Testing a local energy with a kink for a quadratic-plus-quartic potential on the line

(a) A particle on the line has H = −d²/dx² + V with V = x⁴/4 − x² (ħ²/2m = 1). E₀ is its lowest energy. It is claimed that ξ = exp(|x| − 2x²/5) has Hξ/ξ ≥ C = −1/4 for x ≠ 0, and hence that E₀ ≥ C. Check the argument and its conclusion.
(b) As in (a), with V = 2x⁴ − x², ξ = exp(|x| − 6x²/5) and C = 7/5.

Bounds are rounded outwards (lower ones down, upper ones up), and energy variances are rounded up. Gaps and percentages come from the rounded numbers as printed.

(a) The ground state has no node, so work among even states. By symmetry all formulas are written for x > 0.

With W = −ξ′/ξ = 4x/5 − 1 and U = V + W′ − W²,
  W′ = 4/5 and W² = 16x²/25 − 8x/5 + 1
  U = x⁴/4 − 41x²/25 + 8x/5 − 1/5
  U + 1/4 = x⁴/4 − 41x²/25 + 8x/5 + 1/20 = x(x − 3/2)²(x/4 + 3/4) + (19/400)(x − 35/38)² + 59/6080 ≥ 0
so the premise is right. But W jumps from 1 to −1 at the origin, which adds −2δ(x) to U. The argument proves only H + 2δ(x) ≥ −1/4.

Let E₁ be the next level in this sector. The harmonic potential V₀ = 4x²/9 has levels eₙ = (2/3)(4n + 1). Since
  V − V₀ + 169/81 = x⁴/4 − 13x²/9 + 169/81 = (1/4)(x² − 26/9)² ≥ 0
min–max gives E₁ ≥ 10/3 − 169/81 = 101/81 > 6/5. If E₁ ≥ ρ, then (H − E₀)(H − ρ) ≥ 0, so a state of mean energy η < ρ and variance σ² gives Temple's bounds η − σ²/(ρ − η) ≤ E₀ ≤ η.

For ψ = (1 + 2x²/3 + x⁴/3)φ with φ = e^(−3x²/4), Hψ = (x⁸/12 − 11x⁶/12 + 31x⁴/12 − 9x²/4 + 1/6)φ. Averaging over the normalized φ², ⟨xⁿ⁺²⟩/⟨xⁿ⟩ = (n + 1)/3, so ⟨x²⟩ = 1/3, ⟨x⁴⟩ = 1/3, ⟨x⁶⟩ = 5/9, ⟨x⁸⟩ = 35/27, ⟨x¹⁰⟩ = 35/9, ⟨x¹²⟩ = 385/27, ⟨x¹⁴⟩ = 5005/81 and ⟨x¹⁶⟩ = 25025/81. Then
  ‖ψ‖² = ⟨x⁸/9 + 4x⁶/9 + 10x⁴/9 + 4x²/3 + 1⟩ = 35/243 + 20/81 + 10/27 + 4/9 + 1 = 536/243
  (ψ, Hψ) = ⟨x¹²/36 − x¹⁰/4 + x⁸/3 + x⁶/18 + 41x⁴/36 − 77x²/36 + 1/6⟩ = 385/972 − 35/36 + 35/81 + 5/162 + 41/108 − 77/108 + 1/6 = −68/243
  ‖Hψ‖² = ⟨x¹⁶/144 − 11x¹⁴/72 + 61x¹²/48 − 46x¹⁰/9 + 1559x⁸/144 − 859x⁶/72 + 853x⁴/144 − 3x²/4 + 1/36⟩ = 25025/11664 − 55055/5832 + 23485/1296 − 1610/81 + 54565/3888 − 4295/648 + 853/432 − 1/4 + 1/36 = 79/729
so η = (−68/243)/(536/243) = −17/134 and σ² = (79/729)/(536/243) − (17/134)² < 0.0331. Thus E₀ ≥ −17/134 − 0.0331/(6/5 + 17/134) > −0.1519. That exceeds C, so the conclusion happens to be true.

So −0.1519 ≤ E₀ ≤ −0.1268, a gap of 2.9% of the zero-point energy (0.870). Numerically (uncertified) E₀ ≈ −0.13042. On the same scale the lower bound misses it by 2.5%, and the upper by 0.42%. C = −0.25 lies below the numerical E₀ by 14% of that scale.

(b) With W = −ξ′/ξ = 12x/5 − 1 and U = V + W′ − W²,
  W′ = 12/5 and W² = 144x²/25 − 24x/5 + 1
  U = 2x⁴ − 169x²/25 + 24x/5 + 7/5
  U − 7/5 = 2x⁴ − 169x²/25 + 24x/5 = 2x²(x − 1)² + 4x(x − 219/200)² + 39x/10000 ≥ 0
so the premise is right. But W jumps from 1 to −1 at the origin, which adds −2δ(x) to U. The argument proves only H + 2δ(x) ≥ 7/5.

The state ψ = e^(−ax²/2) has ⟨xⁿ⁺²⟩/⟨xⁿ⟩ = (n + 1)/(2a), and kinetic energy a/2. So ⟨H⟩ = a/2 + 3/(2a²) − 1/(2a), which has a minimum near a = 1.63, and a = 3/2 gives E₀ ≤ 3/4 + 2/3 − 1/3 = 13/12 < 1.084. That is less than C, so the conclusion is false.

A valid lower bound. For real W(x), integrating ‖ψ′ + Wψ‖² by parts gives H = A†A + U, with A = d/dx + W and U = V + W′ − W² (W(0) = 0 leaves no boundary term). As A†A ≥ 0, E₀ ≥ inf U, and a number lies under U if the difference can be written with no negative term. With W = bx² + ax, U = (2 − b²)x⁴ − 2abx³ − (a² + 1)x² + 2bx + a, and inf U is largest near a = 0.853 and b = 0.617. For W = 2x²/3 + 5x/6,
  W′ = 4x/3 + 5/6 and W² = 4x⁴/9 + 10x³/9 + 25x²/36
  U = 14x⁴/9 − 10x³/9 − 61x²/36 + 4x/3 + 5/6
  U − 5/6 = 14x⁴/9 − 10x³/9 − 61x²/36 + 4x/3 = (14/9)x²(x − 1)² + 2x(x − 13/16)² + 5x/384 ≥ 0
so E₀ ≥ 5/6 > 0.833.

So 0.833 ≤ E₀ ≤ 1.084, a gap of 22% of the zero-point energy (1.15). Numerically (uncertified) E₀ ≈ 1.0296. On the same scale the lower bound misses it by 17%, and the upper by 4.7%. C = 1.4 lies above the numerical E₀ by 32% of that scale.